A stack of three layers of electrons and holes

Fermions with the Coulomb interaction fill parallel planes, each with density 1/(πr_s²) and a neutralizing background in that plane, with no tunnelling. In Hartree units, we bound the ground-state energy per particle, ε, for d = 1, 4 and 10.

Layer | Height z | Charge | r_s | Flavours | Principal masses
1 | 0 | −1 | 6 | 6 | 1, 4
2 | d | 1 | 6 | 2 | 0.5
3 | 2d | −1 | 4 | 2 | 1, 4

Bounds on ε are rounded outwards (lower ones down, upper ones up). Gaps and the trial's gain come from the printed numbers.

A layer with ν flavours has kinetic energy at least t = 1/(ν m r_s²), and its Fermi sea has the exchange energy −8/(3π√ν r_s), with m the masses' geometric mean and exchange reduced by the ellipse. From above, each layer is independently a sea, a polarized sea or a crystal (a polarized determinant of Gaussians on a triangular lattice). Let x be its share of the particles.

Layer | Share x | t | Exchange | Best state | Kinetic | Potential
1 | 4/17 | 0.002315 | −0.0561 | crystal | 0.0301 | −0.1624
2 | 4/17 | 0.027778 | −0.100 | polarized | 0.0556 | −0.1415
3 | 9/17 | 0.015625 | −0.146 | crystal | 0.0495 | −0.2296
So Σxt = 0.0154 and ε ≤ −0.146.

From below (Onsager, Lieb–Narnhofer), smear each charge of layer i, and its background, over a ball of radius Rᵢ, and let zᵢⱼ be the layers' distances. By Newton's theorem that can only lower repulsion, and leaves attraction alone if Rᵢ + Rⱼ ≤ zᵢⱼ. The smeared energy is positive, once the self-energies 3x/(5R) are added. A sheet's potential is −2πn|z|, so unsmearing the backgrounds costs xᵢ⟨|zᵢⱼ + h − h′| − zᵢⱼ⟩/r_s,j² for each ordered pair of layers, h and h′ being heights in their balls. Within a layer that's 18xR/(35r_s²). For hollow shells 3/5 and 18/35 become 1/2 and 2/3.

d = 1 | 1 | 2 | 3
R | 0.64 | 0.36 | 0.64
R/r_s | 0.11 | 0.060 | 0.16
self-energy | 0.2206 | 0.3922 | 0.4963
own background | 0.0022 | 0.0012 | 0.0109
Opposite charges about touch for 1–2 (0.64 + 0.36 ≤ 1) and 2–3 (0.36 + 0.64 ≤ 1). No two layers' balls overlap. So ε ≥ 0.0154 − 1.1091 − 0.0143, which certifies −1.108.

d = 4 | 1 | 2 | 3
R | 2.45 | 1.55 | 2.45
R/r_s | 0.41 | 0.26 | 0.61
self-energy | 0.0576 | 0.0911 | 0.1297
own background | 0.0082 | 0.0052 | 0.0417
Opposite charges about touch for 1–2 (2.45 + 1.55 ≤ 4) and 2–3 (1.55 + 2.45 ≤ 4). No two layers' balls overlap. So ε ≥ 0.0154 − 0.2784 − 0.0551, which certifies −0.319.

d = 10 | 1 | 2 | 3
R | 5 | 5 | 4.3
R/r_s | 0.83 | 0.83 | 1.1
self-energy | 0.0282 | 0.0282 | 0.0739
own background | 0.0168 | 0.0168 | 0.0732
Opposite charges about touch for 1–2 (5 + 5 ≤ 10). No two layers' balls overlap. So ε ≥ 0.0154 − 0.1303 − 0.1068, which certifies −0.222.

ε ≥ | d = 1 | d = 4 | d = 10
equal shells | −1.001 (R = 0.5) | −0.297 (R = 2) | −0.233 (R = 4)
unequal shells | −0.928 | −0.288 | −0.229
unequal balls | −1.108 | −0.319 | −0.222
best gap/0.161, the trial's gain over Σxt | 486% | 88% | 47%